Quantum energy of scalar vibrations on a two-dimensional net with coordination 3 and 5 at T = 1/8

The infinite net has sites A and B in each cell (r₁,r₂). The bonds are A–A(0,1), A–B, A–B(−1,0), A–B(0,−1) and their translates, where a bare letter means cell 0. Each site has one displacement u, with mass 1 and a pinning energy (1/2)u². Bonds have energy ½κ(u − u′)², with κ = 1 on every bond. With ħ and Boltzmann's constant 1, bound W, the excess of the quantum over the classical mean energy per mode.

Bounds are rounded outwards (lower ones down, upper ones up), and the gaps between them come from the printed numbers.

W is the mean of g = T(y coth y − 1), y = 4√x, over the eigenvalues x = ω² of D, the matrix of force constants. As a sum of 2Tx/(x + ν²) over Matsubara frequencies ν, g(x) has derivatives of alternating sign. The absolute entries of D map the site weights (2, 1) to (19, 10), at most 10 times as much, so x ≤ 10, and pinning gives x ≥ 1.

Summing the squares in a row of Dᵏ gives the diagonal of D²ᵏ.
At A, D²: 6² + 5×1² = 41; D⁴: 41² + 2×11² + 10² + 2×9² + 10×1² = 2195; D⁶: 296² + 2×101² + 83² + 2×67² + 2×16² + 8×14² + 5×2² + 10×1² = 125995; D⁸: 2195² + 2×879² + 656² + 2×477² + 2×186² + 2×145² + 2×143² + 4×142² + 4×39² + 36² + 2×21² + 2×19² + 4×18² + 2×16² + 4×3² + 6×2² + 10×1² = 7492359.
At B, D²: 4² + 3×1² = 19; D⁴: 19² + 10² + 2×9² + 10×1² = 633; D⁶: 104² + 83² + 2×67² + 4×14² + 4×13² + 2×11² + 2² + 14×1² = 28403; D⁸: 656² + 633² + 2×477² + 2×145² + 2×143² + 4×122² + 2×83² + 36² + 2×19² + 4×18² + 4×17² + 4×16² + 6×2² + 14×1² = 1447877.

For k = 0, 1, …, the moments mₖ = ⟨xᵏ⟩ begin 1, 5, 30, 200, 1414, 10340, 77199, 584463. The means of (10 − x)xᵏ begin 5, 20, 100, 586, 3800, 26201. Those of (x − 1)xᵏ begin 4, 25, 170, 1214, 8926, 66859, and with both factors 15, 80, 486, 3214.

A Gauss, Radau or Lobatto rule replaces the spectrum by a few weighted nodes with the same moments up to order K, fixing none, one or both ends of x's range as nodes. The others are the roots of a polynomial that is orthogonal under the weight which vanishes at those ends. The rule integrates a Hermite interpolant of g, whose remainder has one sign, so rules with a node at 1 give lower bounds and the others upper bounds.
K = 1: Lobatto gives (5/9) g(1) + (4/9) g(10) ≈ 0.2085 + 0.6472, so W ≥ 0.855.
   Gauss gives g(5), so W ≤ 0.994.
K = 2: Radau gives (5/21) g(1) + (16/21) g(25/4) ≈ 0.089 + 0.857, so W ≥ 0.946.
   Radau gives (5/6) g(4) + (1/6) g(10) ≈ 0.729 + 0.243, so W ≤ 0.972.
K = 3: Lobatto gives (20/117) g(1) + (135/182) g(16/3) + (11/126) g(10) ≈ 0.06416 + 0.76379 + 0.12712, so W ≥ 0.9550.
   Gauss, from the roots of x² − 10x + 20, gives 0.5000 g(5 − √5) + 0.5000 g(5 + √5) ≈ 0.35313 + 0.61000, so W ≤ 0.9632.
K = 4: Radau, from the roots of 55x² − 606x + 1450, gives (70/899) g(1) + 0.5006334 g(3.512482) + 0.421502 g(7.50570) ≈ 0.02923 + 0.40656 + 0.52470, so W ≥ 0.9604.
   Radau, from the roots of 10x² − 93x + 172, gives 0.439115 g((93 − √1769)/20) + 0.53196 g((93 + √1769)/20) + (7/242) g(10) ≈ 0.29551 + 0.62469 + 0.04212, so W ≤ 0.9624.
K = 5: Lobatto, from the roots of 445x² − 4665x + 10462, gives (195/3121) g(1) + 0.470984 g(3.25060) + 0.4548662 g(7.232547) + (97/8312) g(10) ≈ 0.023451 + 0.365706 + 0.554787 + 0.016993, so W ≥ 0.96093.
   Gauss, from the roots of 35x³ − 500x² + 2102x − 2510, gives 0.269232 g(2.05126) + 0.372570 g(4.54899) + 0.358198 g(7.68546) ≈ 0.15915 + 0.35074 + 0.45174, so W ≤ 0.96163.
K = 6: Radau, from the roots of 582x³ − 9463x² + 47610x − 72022, gives 0.043913 g(1) + 0.3813228 g(2.815526) + 0.278860 g(5.61184) + 0.295904 g(7.83208) ≈ 0.016482 + 0.272256 + 0.295443 + 0.377068, so W ≥ 0.96124.
   Radau, from the roots of 1170x³ − 15670x² + 60555x − 65944, gives 0.2081334 g(1.85964) + 0.3861644 g(4.04998) + 0.4005762 g(7.48354) + 0.005126012 g(10) ≈ 0.115903 + 0.340299 + 0.497837 + 0.007464, so W ≤ 0.96151.

Gaps are relative to the last row's midpoint, W ≈ 0.961, and some odd K are skipped.
K | W ≥ | W ≤ | gap/W
6 | 0.96124 | 0.96151 | 0.028%
7 | 0.961302 | 0.961403 | 0.011%
8 | 0.961358 | 0.961392 | 0.0035%
10 | 0.9613713 | 0.9613766 | 0.00055%
12 | 0.96137334 | 0.96137410 | 7.9×10⁻⁵%
These rules and 20 exact moments took 0.07 s. The Wigner–Kirkwood series begins 10/3 − 64/3 + 40960/189 − 1654784/675 ≈ −2253, with growing terms. Over a range of T, K = 8 gives:
T | W ≥ | W ≤
1/2 | 0.625149 | 0.625150
1/4 | 0.837932 | 0.837939
1/8 | 0.961358 | 0.961392
1/16 | 1.023847 | 1.023884
1/32 | 1.055097 | 1.055134

The derivatives of √x and ln x alternate too, so the K = 12 rules put the zero-point energy per mode at 1.0863637 ≤ ⟨ω⟩/2 ≤ 1.0863649. Applied to T ln(2 sinh y), which includes the classical T ln(ω/T), they give the whole free energy per mode, 1.0863627 ≤ f ≤ 1.0863639.